Delsarte–Yudin and Cohn–Woo three-point bounds for 19 particles on the sphere S³ with the Gaussian core exp(−2.5r²)

N = 19 classical particles lie on the unit sphere in ℝ⁴, and r is the chord between two. The energy E sums exp(−2.5r²) over all 171 pairs, and E₀ is its minimum.

Bounds are rounded outwards (lower ones down, upper ones up). The percentages that pairs and triples leave or close come from the printed bounds, and shares of the slack are rounded so that they add up.

With t = x·y = 1 − r²/2, a pair has f(t) = exp(5t − 5). The zonal polynomials of S³ are P₁ = t, P₂ = (4t² − 1)/3, P₃ = 2t³ − t, P₄ = (16t⁴ − 12t² + 1)/5, P₅ = (16t⁵ − 16t³ + 3t)/3, … By the addition theorem, each structure factor S_k = 1 + (2/19) Σ_pairs P_k(t) is a sum of squares. For h = Σ c_k P_k,
E = 180.5 c₀ − 9.5 h(1) + Σ_pairs (f − h) + 9.5 Σ_(k≥1) c_k S_k,
so E₀ ≥ 180.5 c₀ − 9.5 h(1) if h ≤ f and c₁, c₂, … ≥ 0.

Where should h touch f? The uniform moments are ⟨t^j⟩ = 0, 1/4, 0, 1/8, 0, … If S₁ to S_m vanished, a particle's 18 partners would have Σ t^j = 19⟨t^j⟩ − 1 = −1, 15/4, −1, 11/8, −1, … up to j = m. Rule m, the Gauss or Radau quadrature for these sums, puts w partners at each root t of a polynomial. As f's derivatives are nonnegative, its Hermite interpolant there is an h ≤ f. Each has c_k ≥ 0, and proves E₀ ≥ 9.5 Σ w f. The last column is the rule's own 1 + Σ w P_(m+1)(t), which no real configuration can make negative. All entries are calculated from the unrounded t and w.
m | polynomial | t (w) | f(t) | lower bound | S_(m+1)
1 | 18t + 1 | −1/18 (18) | 0.005104 | 0.87 | −4.9
2 | (t + 1)(68t − 11) | −1 (3.37), 0.162 (14.63) | 4.540×10⁻⁵, 0.01513 | 2.10 | −4.6
3 | 56t² + 12t − 11 | −0.563 (7.98), 0.349 (10.02) | 0.0004034, 0.03855 | 3.699 | −1.4
4 | (t + 1)(66t² + 2t − 11) | −1 (0.9), −0.424 (8.36), 0.393 (8.74) | 4.540×10⁻⁵, 0.0008101, 0.04817 | 4.064 | 0.38
At m = 5, 10t³ + 12t² − t − 2 has a root outside (−1, 1). Rule 4 has S₆ = 4.5, S₇ = −0.19, S₈ = 0.25, S₉ = 0.23, S₁₀ = 2.0. Imposing S_k ≥ 0 up to k = 18 gives 4.068.

For an explicit h of degree 4, round the nodes to −1, −0.4, −0.4, 0.4, 0.4 (doubled where h is tangent). Calculated unrounded and shown to 5 decimals, f's divided differences are
order 0: 0.00005, 0.00091, 0.00091, 0.04979, 0.04979
order 1: 0.00144, 0.00456, 0.06109, 0.24894
order 2: 0.00519, 0.07067, 0.2348
order 3: 0.04677, 0.20517
order 4: 0.11314
h = 0.00005 + 0.00144(t + 1) + 0.00519(t + 1)(t + 0.4) + 0.04677(t + 1)(t + 0.4)² + 0.11314(t + 1)(t + 0.4)²(t − 0.4)
= 0.00381 + 0.02827t + 0.11653t² + 0.20517t³ + 0.11314t⁴
= 0.04708 + 0.13085 P₁ + 0.15104 P₂ + 0.10258 P₃ + 0.03536 P₄.
Here f − h = (t + 1)(t + 0.4)²(t − 0.4)² f⁽⁵⁾(ξ)/120 ≥ 0, h(1) = 0.46691 and E₀ ≥ 4.06.

Could real particles follow rule 4? Call its shells A, B, C. The polynomials ℓ_a = Σ ℓ_ak P_k that are 1 on shell a and 0 on the others are 0.1038 + 0.0377 P₁ + 0.934 P₂, 0.3045 − 1.2883 P₁ − 1.5927 P₂, 0.5917 + 1.2505 P₁ + 0.6588 P₂. Sums of their products would be uniform averages, so a pair in shell c, at t, would carry 19 Σ ℓ_ak ℓ_bk P_k(t)/n_k − ℓ_a(1)δ_bc − ℓ_b(1)δ_ac triangles with the other sides a and b, where n_k = 1, 4, 9 counts harmonics. The table uses the unrounded t and ℓ, and takes each triangle on one of its sides.
ab on c | Gram determinant | count
AA on A | −4 | −0.112
AB on A | −2.027 | 0.267
AC on A | −0.368 | −0.26
BB on A | −0.718 | −0.766
BC on A | −0.001 | 8.86
CC on A | −0.619 | 0.141
BB on B | 0.309 | 3.071
BC on B | 0.627 | 4.373
CC on B | 0.38 | 3.42
CC on C | 0.658 | 4.457
The count is negative for AA on A, AC on A and BB on A. The count is positive, although a negative determinant forbids the triangle, for AB on A, BC on A and CC on A.

For three distinct particles x, y, z let u = x·y, v = x·z, p = y·z − uv and q = (1 − u²)(1 − v²). The zonal polynomials of the azimuths about x become Q₀ = 1, Q₁ = p, Q₂ = (3p² − q)/2, Q₃ = (5p³ − 3pq)/2, Q₄ = (35p⁴ − 30p²q + 3q²)/8, Q₅ = (63p⁵ − 70p³q + 15pq²)/8, … Averaged over triples, M_k[i, j] = 17⟨u^i v^j Q_k⟩ + ⟨u^(i+j) (1 − u²)^k⟩ is positive semidefinite, by the same addition theorem, and the Gram determinant requires q ≥ p². A semidefinite program adds this up to total degree D, and interval arithmetic verifies its bound.
D | moments | nearest shells t (w) with w > 0.06, uncertified | lower bound | seconds
8 | 40 | −1 (0.7), −0.89 (0.3), −0.41 (8.3), 0.39 (7.7), 0.43 (1) | 4.080 | 0.3
10 | 66 | −1 (0.8), −0.81 (0.3), −0.42 (7.8), −0.19 (0.5), 0.4 (8.6) | 4.098 | 0.5
12 | 101 | …, −0.77 (0.4), −0.42 (7.6), −0.25 (0.5), 0.19 (0.3), 0.4 (8.3) | 4.107 | 1.5
14 | 146 | …, −0.78 (0.2), −0.54 (0.7), −0.4 (7.5), 0.02 (0.2), 0.4 (8.5) | 4.1113 | 3.9
16 | 203 | −1 (0.7), −0.76 (0.5), −0.4 (8), 0.38 (8.7) | 4.1386 | 13
At D = 14 and 16 the partners aren't all resolved into sharp shells. Each t is a group's mean, and the rms spread about the means is 0.03 and 0.09.

The best of 1000 numerical descents has, numerically, 10 kinds of site, with t from −0.998 to 0.492. Its verified energy gives 4.1386 ≤ E₀ ≤ 4.2084. Pairs alone leave 3.3% of the upper bound. Triples close 8.5% of that at D = 8, 21.4% at D = 10, 27.8% at D = 12, 30.8% at D = 14 and 50.3% at D = 16, leaving 1.7%.

At D = 14 the gain over pairs (uncertified) falls to 28% without M₁, 52% without M₂, 34% without M₃ and 91% without M₄. It stays above 95% without any one of q ≥ p², M₀ and M₅. These tests don't cover the other constraints. At D = 16, S₁ to S₈ are 0, 0.0026, 0.00012, 0.053, 0.60, 3.8, 0.26, 0.44 in the relaxed optimum (where 0 means under 10⁻⁴) and 7.7×10⁻⁸, 0.0058, 0.012, 0.093, 0.65, 3.6, 0.28, 0.47 in the trial. On the trial, the certificate's slack comes from penalized triangles (42%), M₂ (26%), M₁ (10%), M₃ (8%) and smaller terms (14%).